Two qubits, and one mode with anisotropic coupling

With Pauli matrices X, Y, Z and an untruncated oscillator a, in units of a's quantum,
H = 1.5(Z₁ + Z₂) + a†a + [(0.5(X₁ + X₂) + 0.25i(Y₁ + Y₂))a† + h.c.].
Bound the ground energy E from below, by sums of squares and by constraints on the ground state's moments.

Bounds are rounded outwards (lower ones down, upper ones up). Gaps and percentages come from the printed numbers, unless stated otherwise.

H is real and commutes with Z₁Z₂(−1)^(a†a) and the relabelling (2 → 1, 1 → 2). A Ritz state with up to 8 quanta gives E ≤ −3.29366453, which is S ≈ 0.294 below the uncoupled level at −3.000. Dropping the square A†A with A = 0.5(X₁ + X₂) + 0.25i(Y₁ + Y₂) + a leaves −0.625 + 1.75(Z₁ + Z₂) − 0.5X₁X₂ − 0.125Y₁Y₂, so E ≥ −4.1451, a gap of 2.9 S.

Any other squares A†A may be dropped too, if what remains acts on the qubits alone. Letting A combine a, a† and qubit operators of the same symmetry gives −3.3092, closing 98% of that gap. Further terms in A, the best pair first, with the runners-up in brackets:
X₁X₂a and X₁X₂a†: −3.2954, 99.8% closed (in their place, the pair with Z₁Z₂a would reach about −3.2960 and that with Y₁Y₂a −3.2975).

Pruned and rounded, such a certificate is H = R + Σ Qᵢⱼvᵢ†vⱼ, with Q positive semidefinite and given by its lower triangle:
v = (X₁ + X₂, i(Y₁ + Y₂), X₁Z₂ + Z₁X₂, a, a†, X₁X₂a),
Q = [0.463; −0.391, 0.368; 0.038, −0.032, 0.006; 0.097, −0.022, −0.014, 0.393; 0.311, −0.292, 0.027, 0, 0.234; 0.092, 0.013, 0.02, 0, 0, 0.373].
Expanding reproduces H's terms with oscillators, here up to adjoints and relabelling:
X₁a: 0.097 + 0.311 + 0.092 = 0.5
iY₁a: 0.022 − 0.292 + 0.02 = −0.25
a†a: 0.393 + 0.234 + 0.373 = 1
X₁Z₂a: −0.013 − 0.014 + 0.027 = 0
What remains is R = −1.908 + 0.642(Z₁ + Z₂) − 0.798X₁X₂ − 0.748Y₁Y₂ − 0.128Z₁Z₂, whose lowest eigenvalue gives E ≥ −3.326. This short version closes 96% of the first gap.

Allowing every A that is linear in the oscillator is the same as minimizing ⟨H⟩ over moments of degree 2 with all ⟨A†A⟩ ≥ 0, and gives −3.293708. An eigenstate also has ⟨[H, O]⟩ = 0, which that optimum violates. Of the most violated cases, these four gain most, with shares from unrounded bounds:
[H, X₁a] = −0.5 + 0.25Z₁ − 0.5X₁X₂ − 0.25iX₁Y₂ − X₁a + 3iY₁a − 0.5(Z₁a² − Z₁a†a) has the mean 5.3e-4. Imposed alone, it closes under 1% of what is left.
[H, iY₁Z₂a] = 0.25Z₂ − 0.25iY₁X₂ + 0.5(Y₁Y₂ − Z₁Z₂) + 3X₁Z₂a − iY₁Z₂a + 0.5i(Y₁X₂a² − Y₁X₂a†a) + Y₁Y₂a² + Y₁Y₂a†a − Z₁Z₂a² − Z₁Z₂a†a has the mean 5.3e-4. Imposed alone, it closes under 1% of what is left.
[H, X₁Z₂a] = −0.5Z₂ − 0.25(X₁X₂ − Z₁Z₂) − 0.5iX₁Y₂ − X₁Z₂a + 3iY₁Z₂a + 0.5(X₁X₂a² − X₁X₂a†a − Z₁Z₂a² + Z₁Z₂a†a) − i(X₁Y₂a² + X₁Y₂a†a) has the mean 2.7e-4. Imposed alone, it closes under 1% of what is left.
[H, iY₁a] = 0.25 − 0.5Z₁ − 0.5iY₁X₂ + 0.25Y₁Y₂ + 3X₁a − iY₁a − Z₁a² − Z₁a†a has the mean 2.7e-4. Imposed alone, it closes under 1% of what is left.
A ground state has ⟨O†[H, O]⟩ ≥ 0 as well, since O cannot lower its energy. One case limits the fourth moment:
O = a²: ⟨X₁a†²a + X₂a†²a + 0.5i(Y₁a†²a + Y₂a†²a) + 2a†²a²⟩ ≤ 0.

In the table O runs over the products whose commutator fits the degree, and ⟨Oᵢ†[H, Oⱼ]⟩ is a positive matrix.
constraints | moments | lower bound | gap/S | time
degree 2: squares | 19 | −3.293708 | 1.5e-4 | 10 ms
and [H, O] | 19 | −3.293682 | 5.9e-5 | 20 ms
and O†[H, O] | 19 | −3.293682 | 5.9e-5 | 40 ms
degree 4: squares alone | 44 | −3.293708 | 1.5e-4 | 30 ms
and O†[H, O] for O = a² | 44 | −3.2936724 | 2.7e-5 | 30 ms
and [H, O] | 44 | −3.2936678 | 1.1e-5 | 30 ms
and O†[H, O] | 44 | −3.29366457* | 1.4e-7 | 60 ms
*Proved, but the solver was too inaccurate to tell whether these constraints give more.
Squares of degree 4 alone gain nothing, as their quartic terms cannot cancel. The solver's residuals are bounded with the ground state's ‖aᵏψ‖ ≤ 1.5ᵏ, which follows from taking those powers for O. Maximizing ⟨H⟩ under the last row's constraints gives E ≤ −3.2936645 with no trial state.

With ⟨H⟩ held below the Ritz bound, the sixth row encloses these moments of the equal mixture of ground states:
moment | first row's optimum (uncertified) | proved
⟨Z₁⟩ | −0.923 | [−0.9229, −0.9228]
⟨X₁a⟩ | −0.225 | [−0.2244, −0.2243]
⟨iY₁a⟩ | 0.169 | [0.1694, 0.1695]
⟨a²⟩ | 0.140 | [0.1395, 0.1396]
⟨a†a⟩ | 0.093 | [0.0931, 0.0932]